The best order of 4 unequal ions in a linear harmonic trap

4 classical particles move on the x axis: 1 of kind A (charge q = 1, trap energy 1.5x²), 1 of kind B (charge q = 2, trap energy 0.5x²) and 2 of kind C (charge q = 3, trap energy 0.5x²). A pair at distance r adds qq′/r. Find the order in the ground state, and enclose its energy E₀.

Bounds, including the cost of other orders, are rounded outwards (lower ones down, upper ones up), and the closest rival's energy down and its slack up. Percentages come from the printed bounds.

Clusters first. Write each trap energy as kx²/2. The k total 6, so Lagrange's identity bounds the trap energy below by Σ_pairs kk′r²/12, and each pair can be minimized alone.
pair | number | energy | best r | minimum
AB | 1 | (1/4)r² + 2/r | 1.587 | 1.8899
AC | 2 | (1/4)r² + 3/r | 1.817 | 2.4764
BC | 2 | (1/12)r² + 6/r | 3.302 | 2.7257
CC | 1 | (1/12)r² + 9/r | 3.78 | 3.5717
So E₀ ≥ 15.86. The sum of a triple's three such pair energies has the minimum (certified as below) BAC 7.094 (×2), CAC 8.528 (×1), CBC 9.722 (×1). Each pair lies in 2 triples, and dividing the total by 2 gives E₀ ≥ 16.21.

In a fixed order each pair energy is convex in x′ − x, so it lies above its tangent at trial positions, a constant force qq′/r². The particles then decouple. With G the net force on one from the others, minimizing kx²/2 − Gx gives E ≥ E_trial − Σ (kx − G)²/(2k) for that whole order. Take CABC at −2.1, −0.4, 0.7, 2.5. For each later particle, a row gives the distance, the pair energy and the force on that particle.
C₁ | 1.7, 1.765, 1.038 | 2.8, 2.143, 0.765 | 4.6, 1.957, 0.425
A₂ | 1.1, 1.818, 1.653 | 2.9, 1.034, 0.357
B₃ | 1.8, 3.333, 1.852
particle | G | kx | slack
C₁ | −2.228 | −2.1 | 0.0082
A₂ | −0.972 | −1.2 | 0.0087
B₃ | 0.566 | 0.7 | 0.0090
C₄ | 2.634 | 2.5 | 0.0090
The rows' pair energies sum to 5.865 + 2.852 + 3.333, and the trap adds 5.815. The minimum for CABC is therefore in [17.830, 17.866].

trial for CABC | lower | upper | gap/E₀
equal spacing 1.6 from −2.2, matched to the equilibrium | 15.7 | 18.5 | 16%
equilibrium rounded to 0.1 | 17.830 | 17.866 | 0.20%
equilibrium rounded to 0.01 | 17.85706 | 17.85744 | 0.0021%
equilibrium rounded to 0.001 | 17.8573809 | 17.8573833 | 1.3×10⁻⁵%
Measured from the final upper bound, the cluster bounds leave 11% and 9.2%.

The closest rival, BCAC, taken at −2.6, −0.8, 0.4, 2.2, has the unbalanced forces 0.266, −0.431, 0.18, −0.014, so it can't go below its energy less its slack, 18.776 − 0.134 = 18.642. Certifying all 6 orders (up to reflection) at their equilibria, in interval arithmetic, took under 0.01 s.
rank | order | spacings | E, at least
1 | CABC | 1.76, 1.07, 1.84 | 17.8573824
2 | BCAC | 1.71, 1.25, 1.78 | 18.760
3 | BACC | 1.50, 1.20, 2.03 | 19.03
4 | ACBC | 0.96, 1.48, 1.77 | 22.34
5 | ABCC | 0.83, 1.46, 1.96 | 22.35
6 | ACCB | 0.94, 1.68, 1.62 | 23.47
The first equilibrium's energy is at most 17.8573825. So 17.8573824 ≤ E₀ ≤ 17.8573825, and the ground state is CABC. Any inequivalent order costs at least 0.90 more, about 5.0% of E₀.